The best order of 4 unequal ions in a quartic well

4 classical particles move on the x axis: 2 of kind A (charge q = 1, trap energy 0.25x⁴), 1 of kind B (charge q = 2, trap energy 0.5x⁴) and 1 of kind C (charge q = 3, trap energy 0.75x⁴). A pair at distance r adds qq′/r. Find the order in the ground state, and enclose its energy E₀.

Bounds, including the cost of other orders, are rounded outwards (lower ones down, upper ones up), and the closest rival's energy down and its slack up. Percentages come from the printed bounds.

In a fixed order each pair energy is convex in x′ − x, so it lies above its tangent at trial positions, a constant force qq′/r². The particles then decouple. With G the net force on one from the others, minimizing qx⁴/4 − Gx gives E ≥ E_trial − Σ [qx⁴/4 − Gx + ¾(G⁴/q)^(1/3)] for that whole order. Take BAAC at −1.34, −0.52, 0.17, 1.18. For each later particle, a row gives the distance, the pair energy and the force on that particle.
B₁ | 0.82, 2.43902, 2.9744 | 1.51, 1.3245, 0.8772 | 2.52, 2.38095, 0.9448
A₂ | 0.69, 1.44928, 2.1004 | 1.7, 1.76471, 1.0381
A₃ | 1.01, 2.9703, 2.9409
particle | G | qx³ | slack
B₁ | −4.7964 | −4.8122 | 1.2×10⁻⁵
A₂ | −0.1641 | −0.1406 | 0.00033
A₃ | 0.0367 | 0.0049 | 0.0031
C₄ | 4.9238 | 4.9291 | 1.1×10⁻⁶
The rows' pair energies sum to 6.14447 + 3.21399 + 2.9703, and the trap adds 3.08466. The minimum for BAAC is therefore in [15.4099, 15.4135].

trial for BAAC | lower | upper | gap/E₀
equal spacing 0.8 from −1.3, matched to the equilibrium | 11.8 | 15.7 | 25%
equilibrium rounded to 0.1 | 15.32 | 15.43 | 0.71%
equilibrium rounded to 0.01 | 15.4099 | 15.4135 | 0.023%
equilibrium rounded to 0.001 | 15.413359 | 15.413372 | 8.4×10⁻⁵%

The closest rival, ABAC, taken at −1.57, −0.77, 0.13, 1.17, has the unbalanced forces −0.001, −0.025, 0.039, −0.037, so it can't go below its energy less its slack, 15.4829 − 0.0056 = 15.4773. Certifying all 6 orders (up to reflection) at their equilibria, in interval arithmetic, took under 0.01 s.
rank | order | spacings | E, at least
1 | BAAC | 0.82, 0.69, 1.01 | 15.413369
2 | ABAC | 0.80, 0.90, 1.04 | 15.4828
3 | AABC | 0.62, 0.85, 1.27 | 15.688
4 | ACAB | 0.94, 1.08, 0.86 | 15.696
5 | ABCA | 0.82, 1.34, 0.95 | 15.827
6 | AACB | 0.64, 1.02, 1.23 | 15.993
The first equilibrium's energy is at most 15.413370. So 15.413369 ≤ E₀ ≤ 15.413370, and the ground state is BAAC. Any inequivalent order costs at least 0.069 more, about 0.45% of E₀.